Barta bounds for the 1sσ level of LiHe⁴⁺ at R = 1

An electron in ℝ³ has H = −½Δ − 3/r_A − 2/r_B in atomic units, with A and B fixed 1 apart. With ξ = r_A+r_B and η = r_B−r_A, 1sσ is f(ξ)g(η), where f has no node and g has no node. We enclose its energy E without any integral.

Bounds are rounded outwards (lower ones down, upper ones up). Gaps come from the printed bounds.

The atomic ψ = exp(−3r_A) has Hψ/ψ = −9/2 − 2/r_B, which has no floor. With both cusps, exp(−3r_A − 2r_B) has Hψ/ψ = −13/2 − 6cos θ, where AB subtends θ at the electron, so −25/2 ≤ E ≤ −1/2.

For E = −2p², 2r_Ar_B(H−E) acts on fg as the sum of
X = −(ξ²−1)∂² − 2ξ∂ + p²(ξ²−1) − 5ξ and Y = −(1−η²)∂² + 2η∂ + p²(1−η²) − η.
X's lowest eigenvalue α and Y's lowest β grow with p and cancel at 1sσ, so α + β ≥ 0 at some p proves E ≥ −2p². By Barta's inequality they lie within the ranges of Xf/f and Yg/g for positive trial functions.

From below, take p = 1.835, t = (ξ−1)/(ξ+1) in [0,1), and f = (ξ+1)^(0.37) e^(−1.835ξ)h(t). Then Xf/f has the term (3.67×1.37 − 5)ξ ≥ 0.0279, and the rest is −1.7279 − 0.1369t − [t(1−t)²h″ + (1 − 8.6t + 0.26t²)h′]/h. Put h = exp(∫v dt) with v = 0.02. That makes the rest
−1.7479 + 0.0347t − 0.0044t² − 0.0004t³,
which runs from −1.7479 at t = 0 to −1.7180 at 1. Adding the ξ term's 0.0279, α ≥ −1.720.
Put g = exp(∫v dη) with v = 0.79 + 0.93η − 0.35η². Then Yg/g = 3.3672 − η − 3.3672η² − (1−η²)(1.5541 + 0.7694η + 0.3119η² − 0.651η³ + 0.1225η⁴) + 2η(0.79 + 0.93η − 0.35η²)
= 1.8131 − 0.1894η − 0.2650η² + 0.7204η³ + 0.1894η⁴ − 0.651η⁵ + 0.1225η⁶,
whose turning and end values are 1.9800 at η = −1, 1.7371 at −0.72, 1.8352 at −0.21, 1.7356 at 0.50, 1.7594 at 0.86 and 1.7400 at 1. So β ≥ 1.735, α + β ≥ 0.015, and E ≥ −2(1.835)² ≥ −6.735. Here and below, coefficients are shown rounded, but each step and value uses the exact ones.

From above, take p = 1.817, and f = (ξ+1)^(0.375) e^(−1.817ξ)h(t). Then Xf/f has the term (3.634×1.375 − 5)ξ ≤ −0.00325, and the rest is −1.7378 − 0.1406t − [t(1−t)²h″ + (1 − 8.518t + 0.25t²)h′]/h. Put h = exp(∫v dt) with v = 0.017. That makes the rest
−1.7548 + 0.0039t − 0.0037t² − 0.0003t³,
whose turning and end values are −1.7548 at t = 0, −1.7538 at 0.50 and −1.7548 at 1. Adding the ξ term's −0.00325, α ≤ −1.757.
Put g = exp(∫v dη) with v = 0.833 + 0.865η − 0.343η². Then Yg/g = 3.3015 − η − 3.3015η² − (1−η²)(1.5589 + 0.7551η + 0.1768η² − 0.5934η³ + 0.1176η⁴) + 2η(0.833 + 0.865η − 0.343η²)
= 1.7426 − 0.0891η − 0.1894η² + 0.6625η³ + 0.0591η⁴ − 0.5934η⁵ + 0.1176η⁶,
whose turning and end values are 1.7500 at η = −1, 1.6022 at −0.78, 1.7496 at −0.14, 1.7145 at 0.36, 1.7500 at 0.81 and 1.7100 at 1. So β ≤ 1.751, α + β ≤ −0.006, and E ≤ −2(1.817)² ≤ −6.602.

At p = 1.835, α's floor −1.720 becomes −1.84 without the coefficient 0.02. At p = 1.835, β's floor 1.735 becomes 0.16 without the coefficient 0.79, −0.12 without the coefficient 0.93 and 1.28 without the coefficient −0.35. Without (ξ+1)^(0.37), Xf/f would fall like −1.33ξ and give no bound.

Tuning p and the polynomials in the two exponents, of the listed degrees in t and η, gives these bounds on E. It starts from a fit to the finite-difference results below. The slack is how far the floors lie under α and β at the true p.
degrees | lower | upper | gap/(−E) | slack under α, β | time
0, 0 | −17.3 | −4.7 | 189% | 0.1, 3 | 4 ms
0, 1 | −12.6 | −6.2 | 96% | 0.1, 2 | 40 ms
1, 2 | −7.05 | −6.49 | 8.4% | 0.0004, 0.2 | 80 ms
1, 3 | −6.689 | −6.616 | 1.1% | 0.0004, 0.02 | 90 ms
2, 4 | −6.684 | −6.624 | 0.90% | 6×10⁻⁶, 0.02 | 0.1 s
3, 6 | −6.6526 | −6.6497 | 0.044% | <10⁻⁶, 0.001 | 0.1 s
4, 8 | −6.65111 | −6.65081 | 0.0045% | <10⁻⁶, 9×10⁻⁵ | 0.1 s

Finite differences, uncertified, give E ≈ −6.65097 and α = −β ≈ −1.740. At degree 3, the best Yg/g touches its floor at −0.73 (weight 0.13), 0.52 (weight 0.59) and 1.00 (weight 0.28), the weights being the Lagrange multipliers of the search for the highest floor. As a distribution these have ⟨η⟩ = 0.49 and ⟨η²⟩ = 0.51, against the true 0.51 and 0.50.